Lower bounds from smaller clusters, for charges (−2, +3, +3, −2) of masses (5, 2, 2, 1) in a plane

Four point charges move in a continuous plane, with H = Σ pᵢ²/2mᵢ + Σᵢ<ⱼ qᵢqⱼ/rᵢⱼ and ħ = 1. Particles 1 to 4 have charges −2, +3, +3, −2 and masses 5, 2, 2, 1. E is the bottom of the spectrum, at zero total momentum, with identical particles symmetric in space. Labels such as 12 name groups of particles. Bound E by splitting H.

Bounds are rounded outwards (lower ones down, upper ones up). Gaps, and percentages of them, come from the printed numbers.

If H is split into pieces, E is at least the sum of their ground energies. An attraction −g/r with kinetic energy νk²/2, where the momentum k is conjugate to the separation, has the ground energy −2g²/ν. An isolated pair has ν = 1/mᵢ + 1/mⱼ:
attracting pairs | g | ν | energy alone
12, 13 | 6 | 0.7 | −720/7
24, 34 | 6 | 1.5 | −48

Drop the repulsions (14, 23) and divide each particle's kinetic energy equally among its attractions. Rounded down, the pairs get ν₁₂ = ν₁₃ = 0.35; ν₂₄ = ν₃₄ = 0.75, so E ≥ −2[2 × 36/0.35 + 2 × 36/0.75] ≥ −603.43. Better, particle 1 gives 0.5 to 12 and 0.5 to 13; 2 gives 0.9 to 12 and 0.1 to 24; 3 gives 0.9 to 13 and 0.1 to 34; 4 gives 0.5 to 24 and 0.5 to 34. Then ν₁₂ = ν₁₃ = ν₂₄ = ν₃₄ = 0.55, and E ≥ −2[4 × 36/0.55] ≥ −523.64.

At zero total momentum p₁ can be eliminated, and any combination Σcₙpₙ with cⱼ − cᵢ = 1 (and c₁ = 0) is conjugate to the separation of i and j. A semidefinite program picks
k₁₂ = p₂ + 0.204p₃ + 0.423p₄, ν₁₂ = 0.604
k₁₃ = 0.204p₂ + p₃ + 0.423p₄, ν₁₃ = 0.604
k₂₄ = −0.261p₂ + 0.099p₃ + 0.739p₄, ν₂₄ = 0.899
k₃₄ = 0.099p₂ − 0.261p₃ + 0.739p₄, ν₃₄ = 0.899
To three decimals, Σνk² is 0.699p₂² + 0.699p₃² + 1.198p₄² + 0.4p₂·p₃ + 0.4p₂·p₄ + 0.4p₃·p₄, and twice the kinetic energy is 0.7p₂² + 0.7p₃² + 1.2p₄² + 0.4p₂·p₃ + 0.4p₂·p₄ + 0.4p₃·p₄. Unrounded, the latter minus the former is positive semidefinite. So E ≥ −2[2 × 36/0.604 + 2 × 36/0.899] ≥ −398.59.

A triple can also keep part of a repulsion. Each takes a positive part of the kinetic form, which fixes its three ν (rounded here, with their shares of the isolated values; the rest of each is spent in triples that lack that pair). Its energy is at least inf (hφ)/φ for its Hamiltonian h and any φ > 0 (Barta). Here log φ is a polynomial of 255 terms in compactified distances, and Bernstein expansions verify the infimum. With optimized shares:
123: potential −4.68/r₁₂ − 4.68/r₁₃ + 5.85/r₂₃, with ν₁₂ = 0.4927 (70%), ν₁₃ = 0.4927 (70%), ν₂₃ = 0.4326 (43%). Its pair 12 alone would have −88.91, and the triple is above −90.163.
124 (and likewise 134): potential −1.32/r₁₂ − 2.58/r₂₄ + 2/r₁₄, with ν₁₂ = 0.1843 (26%), ν₂₄ = 0.5026 (34%), ν₁₄ = 0.1202 (10%). Its pair 24 alone would have −26.49, and the triple is above −26.974.
234: potential −3.42/r₂₄ − 3.42/r₃₄ + 3.15/r₂₃, with ν₂₄ = 0.8062 (54%), ν₃₄ = 0.8062 (54%), ν₂₃ = 0.0503 (5.0%). Its pair 24 alone would have −29.02, and the triple is above −39.148.
So E ≥ −90.163 − 2 × 26.974 − 39.148 ≥ −183.26.

From above, 200 correlated Gaussians give E ≤ −155.97, in ball arithmetic. Relative to that energy:
pieces | E ≥ | gap | seconds
pairs, equal shares | −603.43 | 287% | –
pairs, tuned shares | −523.64 | 236% | –
pairs, mixed momenta | −398.59 | 156% | 0.03
triples | −183.26 | 17% | 140
Thus −183.26 ≤ E ≤ −155.97, from the row for triples. Triples close 89% of the gap that pairs leave.

The rest is uncertified. The triples' own trial energies add up to −180.82, so up to about 8.9% of their gap comes from bounding them, and the rest from the splitting. With the repulsions dropped, the best triples would give about −385. In the Gaussian state the repulsion is 39.4 (14) and 76.3 (23), or 48% of the pairs' gap of 242.62. Each triple's mean in that state exceeds its bound. The last column is the loss, relative to |E|, of the best splitting without that triple and its copies.
triple | mean | excess, over all copies | loss without it
123 | −84.288 | 5.875 | 39%
124 (×2) | −19.864 | 14.220 | 27%
234 | −31.956 | 7.192 | 21%

The relaxations' optimal ⟨1/r⟩, beside the Gaussian state's:
pairs | coupling | pairs' optimum | triples' optimum | Gaussians
12, 13 | −6 | 39.7 | 23 | 22.4
14 | +4 | dropped | 7.8 | 9.84
23 | +9 | dropped | 7.3 | 8.48
24, 34 | −6 | 26.7 | 15 | 13.2